Anisotropic four-photon Rabi model with a Kerr term: fourth level of a sector

A doublet (σz = ±1, σ₊ = σ₋† = |↑⟩⟨↓|) couples to an untruncated oscillator a. In units of a's quantum,
H = a†a + 1.5σz + 0.2a†²a² + 0.08(a⁴σ₊ + a†⁴σ₋) + 0.03(a†⁴σ₊ + a⁴σ₋).
Enclose the fourth-lowest eigenvalue E among the states that H connects to |0,↑⟩ (no quanta).

Bounds are rounded outwards (lower ones down, upper ones up). Gaps and percentage errors come from the printed numbers.

a⁴σ₋ annihilates |0,↑⟩, and a†⁴σ₋ and a†⁴σ₊ alternately generate |0,↑⟩, |4,↓⟩, |8,↑⟩, |12,↓⟩, |16,↑⟩, …. In this chain d(n) = ⟨n|H|n⟩ and β(n) = ⟨n−1|H|n⟩², counting sites from 0.
|8j,↑⟩: d(2j) = 8j + 1.5 + 0.2(8j)(8j−1) = 12.8j² + 6.4j + 1.5, β(2j) = 0.0009(8j)(8j−1)(8j−2)(8j−3).
|8j+4,↓⟩: d(2j+1) = (8j+4) − 1.5 + 0.2(8j+4)(8j+3) = 12.8j² + 19.2j + 4.9, β(2j+1) = 0.0064(8j+4)(8j+3)(8j+2)(8j+1).
Thus d = 1.5, 4.9, 20.7, 36.9, 65.5, 94.5, 135.9, 177.7, … and β = 0, 0.1536, 1.512, 76.032, 39.312, 744.192, 229.5216, 3144.96, ….

For any weight q > 0, a link can lower the energy by at most qψ(n)² + (β/q)ψ(n−1)², by a completed square. So H ≥ diag R, with R(n) = d(n) − q(n) − β(n+1)/q(n+1) and q(0) = 0. For the tail, q(2j) = 0.1(8j)(8j−1) and q(2j+1) = 0.1(8j+4)(8j+3) give
R(2j) = 12.8j² + 6.4j + 1.5 − 0.1(8j)(8j−1) − 0.064(8j+2)(8j+1) = 2.304j² + 5.664j + 1.372,
R(2j+1) = 12.8j² + 19.2j + 4.9 − 0.1(8j+4)(8j+3) − 0.009(8j+6)(8j+5) = 5.824j² + 12.808j + 3.43.
Beyond site 9, R(n) ≥ R(10) = 87.292 ≥ x = 38.267, so there the pivots of H − x, eliminated inwards by p(n) = d(n) − x − β(n+1)/p(n+1), are at least q(n). From q(10) = 156, rounding down:
p(9): 248.233 − 1974.024/156 → 235.579
p(8): 193.633 − 9047.808/235.579 → 155.226
p(7): 139.433 − 776.736/155.226 → 134.429
p(6): 97.633 − 3144.96/134.429 → 74.238
p(5): 56.233 − 229.5216/74.238 → 53.141
p(4): 27.233 − 744.192/53.141 → 13.228
p(3): −1.367 − 39.312/13.228 → −4.339
p(2): −17.567 + 76.032/4.339 → −0.045
p(1): −33.367 + 1.512/0.045 → 0.233
p(0): −36.767 − 0.1536/0.233 → −37.427
With three negative pivots, Sylvester's law of inertia allows at most three levels below x, so E ≥ 38.267.

Cutting the chain after site 9 can only raise each level (Ritz). At x = 38.269, rounding up:
p(9): 248.231 → 248.231
p(8): 193.631 − 9047.808/248.231 → 157.182
p(7): 139.431 − 776.736/157.182 → 134.49
p(6): 97.631 − 3144.96/134.49 → 74.247
p(5): 56.231 − 229.5216/74.247 → 53.14
p(4): 27.231 − 744.192/53.14 → 13.227
p(3): −1.369 − 39.312/13.227 → −4.341
p(2): −17.569 + 76.032/4.341 → −0.054
p(1): −33.369 + 1.512/0.054 → −5.369
p(0): −36.769 + 0.1536/5.369 → −36.74
Four are negative, so E < 38.269.

Likewise, with more digits and enough sites to converge, for levels 1 to 5:
level | uncoupled | lower | upper
1 | 1.5 | 1.4542 | 1.4543
2 | 4.9 | 4.8335 | 4.8336
3 | 20.7 | 16.8357 | 16.8358
4 | 36.9 | 38.2674 | 38.2675
5 | 65.5 | 50.5119 | 50.5120
Levels 1 and 2 stay at least 3.37 apart.

Levels 3 to 5 have the mean spacing D ≈ 16.8. Each row is a separate certificate, whose pivots keep more digits than the worked ones.
last site kept | lower (pivots) | upper (chain cut there) | gap/D | time
3 | 21.9 (tail) | 40.8 | 1.1 | 5 ms
4 | 37.09 | 39.46 | 0.14 | 5 ms
6 | 38.227 | 38.296 | 0.0041 | 8 ms
8 | 38.26703 | 38.26770 | 4.0e-5 | 7 ms
10 | 38.2674289 | 38.2674338 | 2.9e-7 | 5 ms
12 | 38.267431811 | 38.267431841 | 1.8e-9 | 6 ms
(tail): set by the least R further out.

The uncertified eigenvector's largest weights are 65% on |12,↓⟩, 16% on |8,↑⟩ and 15% on |16,↑⟩, with ⟨a†a⟩ ≈ 12.3 and ⟨σz⟩ ≈ −0.381. Second-order perturbation theory about site 3 gives 36.9 + 76.032/16.2 − 39.312/28.6 ≈ 40.219, which is too high by 12% of D.